Casimir bounds for spins 5/2 on a bow tie

All 5 sites have spin s = 5/2. H = Σ J Sᵢ·Sⱼ over 6 bonds:
J = 2 on 1–2, 1–3, 4–5
J = 1 on 1–4, 1–5, 2–3
Bound E₀, the lowest of its 7776 energies, by splitting H into solvable pieces.

Bounds are rounded outwards (lower ones down, upper ones up). Gaps, the slack and its shares come from the printed numbers.

If H is a sum of pieces, E₀ is at least the sum of their lowest eigenvalues. S(A) sums the spins on the sites A, so S(A)² = Σ s(s+1) + 2Σ Sᵢ·Sⱼ. Two such spins of sizes a and b, coupled to c (written a ⊗ b → c), have S(A)·S(B) = [c(c+1) − a(a+1) − b(b+1)]/2. Images are under the 4 symmetries generated by (2 3) and (4 5).

Minimizing each bond, E₀ ≥ −3×2×(5/2)×(5/2 + 1) − 3×(5/2)×(5/2 + 1) = −78.75. That would need S₁·S(2,3,4,5) = −4×8.75 = −35, below its minimum −27.5.

A star is a site with some of its neighbours. A linear program shares the couplings among stars:
  1.5 S₁·S(2,3) ≥ −1.5×(5/2)×(5 + 1) = −22.5
  0.5 S₂·S(1,3) ≥ −0.5×(5/2)×(5 + 1) = −7.5; likewise S₃·S(1,2)
  S₄·S(1,5) ≥ −(5/2)×(5 + 1) = −15; likewise S₅·S(1,4)
Pairs in several pieces get their full J: 1.5 + 0.5 = 2 on 1–2; 2×0.5 = 1 on 2–3; 2×1 = 2 on 4–5 (and pairs equivalent by symmetry). So E₀ ≥ −22.5 − 2×7.5 − 2×15 = −67.5. No weights do better: ⟨Sᵢ·Sⱼ⟩ = −7.5 on 1–2, 1–3, 2–3; −6.25 on 1–4, 1–5; −8.75 on 4–5 obeys all such inequalities at this energy. But it makes S(1,2,3)² = 26.25 + 2×(−3×7.5) = −18.75, below its minimum 0.75.

Adding triangles:
  S₁·S(2,3) ≥ −(5/2)×(5 + 1) = −15
  0.5 S(1,2,3)² ≥ 0.5×(1/2)×(3/2) = 0.375
  0.5 S(1,4,5)² ≥ 0.5×(1/2)×(3/2) = 0.375
  S₄·S₅ ≥ −(5/2)×(5/2 + 1) = −8.75
Pairs in several pieces get their full J: 2×1 = 2 on 1–2, 4–5. Subtract the squares' s(s+1) terms, 3×8.75 = 26.25. So E₀ ≥ −15 + 0.375 + 0.375 − 8.75 − 26.25 = −49.25.

S(A)², S(B)² and S(A)·S(B) commute, so mixed pieces are solvable too, bonded or not:
  S₁·S(2,3,4,5) + (19/84) S(2,3,4,5)² is least at 5/2 ⊗ 5 → 5/2: (−15) + (19/84)×30 = −115/14
  −(19/42) S(2,3)·S(4,5) + (1/42) S(2,3)² + (65/84) S(4,5)² is least at 5 ⊗ 1 → 6: −(19/42)×5 + (1/42)×30 + (65/84)×2 = 0
  S₁·S(2,3) + (1/4) S(2,3)² is least at 5/2 ⊗ 5 → 5/2: (−15) + (1/4)×30 = −15/2
Pairs in several pieces get their full J: 2×1 = 2 on 1–2; 1/2 + 19/42 + 1/21 = 1 on 2–3; 19/42 − 19/42 = 0 on 2–4; 65/42 + 19/42 = 2 on 4–5. Subtract the squares' s(s+1) terms, 3×(35/4) = 105/4. So E₀ ≥ −115/14 − 15/2 − 105/4 = −1175/28.

Any state's mean energy bounds E₀ from above. A collinear state with 2, 3, 4 down frustrates 1–5, 2–3 and gives −3×12.5 − 6.25 + 2×6.25 = −31.25. In a coupled state Sᵢ acts as gᵢS(A) (projection theorem), with g = 1 at first. Joining A to B adds the energy K times the product S(A)·S(B), where K = Σ J gᵢgⱼ over the bonds between them:
  Align S(2,3) to 5: g = 1/2, inner bonds 1×6.25 = 6.25.
  S₄ with S₅, 5/2 ⊗ 5/2 → 1: product (2 − 8.75 − 8.75)/2 = −7.75, K = 2, energy −15.5; g scales by 1/2 and 1/2.
  S(2,3) with S(4,5), 5 ⊗ 1 → 6: product (42 − 30 − 2)/2 = 5, K = 0, energy 0; g scales by (30 + 5)/42 = 5/6 and 1/6.
  S₁ with S(2,3,4,5), 5/2 ⊗ 6 → 7/2: product (15.75 − 8.75 − 42)/2 = −17.5, K = 2×2×(5/12) + 2×1×(1/12) = 11/6, energy −385/12.
So E₀ ≤ 6.25 − 15.5 − 385/12 = −124/3, with S = 7/2.

method | certified E₀ | relative gap to −41.485
6 bonds | ≥ −78.750 | 90%
+ 15 stars | ≥ −67.500 | 63%
+ 2 triangles | ≥ −49.250 | 19%
3 pieces as above | ≥ −41.965 | 1.2%
SDP, ⟨O†O⟩ ≥ 0 for O linear in the spins (5 moments, <0.1 s) | ≥ −45.938 | 11%
SDP, O quadratic (27 moments, <0.1 s) | ≥ −41.812 | 0.79%
collinear | ≤ −31.250 | 25%
coupled | ≤ −41.333 | 0.37%
diagonalization (blocks ≤ 120, <0.1 s) | −41.486 to −41.485 | 0

Uncertified ⟨Sᵢ·Sⱼ⟩, averaged over images, in the ground state (coupled state in brackets): −7.42 (−7.29) on 1–2, −1.29 (−1.46) on 1–4, 6.25 (6.25) on 2–3, −7.75 (−7.75) on 4–5. The last split's slack, −41.485 + 41.965 = 0.48, divides among its pieces by how far their means in that state (from unrounded correlations) exceed their minima:
piece | mean | minimum | share with images
S₁·S(2,3,4,5) + (19/84) S(2,3,4,5)² | −7.947 | −115/14 | 56%
S₁·S(2,3) + 0.25 S(2,3)² | −7.332 | −7.5 | 35%
−(19/42) S(2,3)·S(4,5) + (1/42) S(2,3)² + (65/84) S(4,5)² | 0.044 | 0 | 9%

Diagonalization finds S = 7/2 for the ground state. It puts other total spins, led by 5/2, above −41.414, so at least 0.071 higher.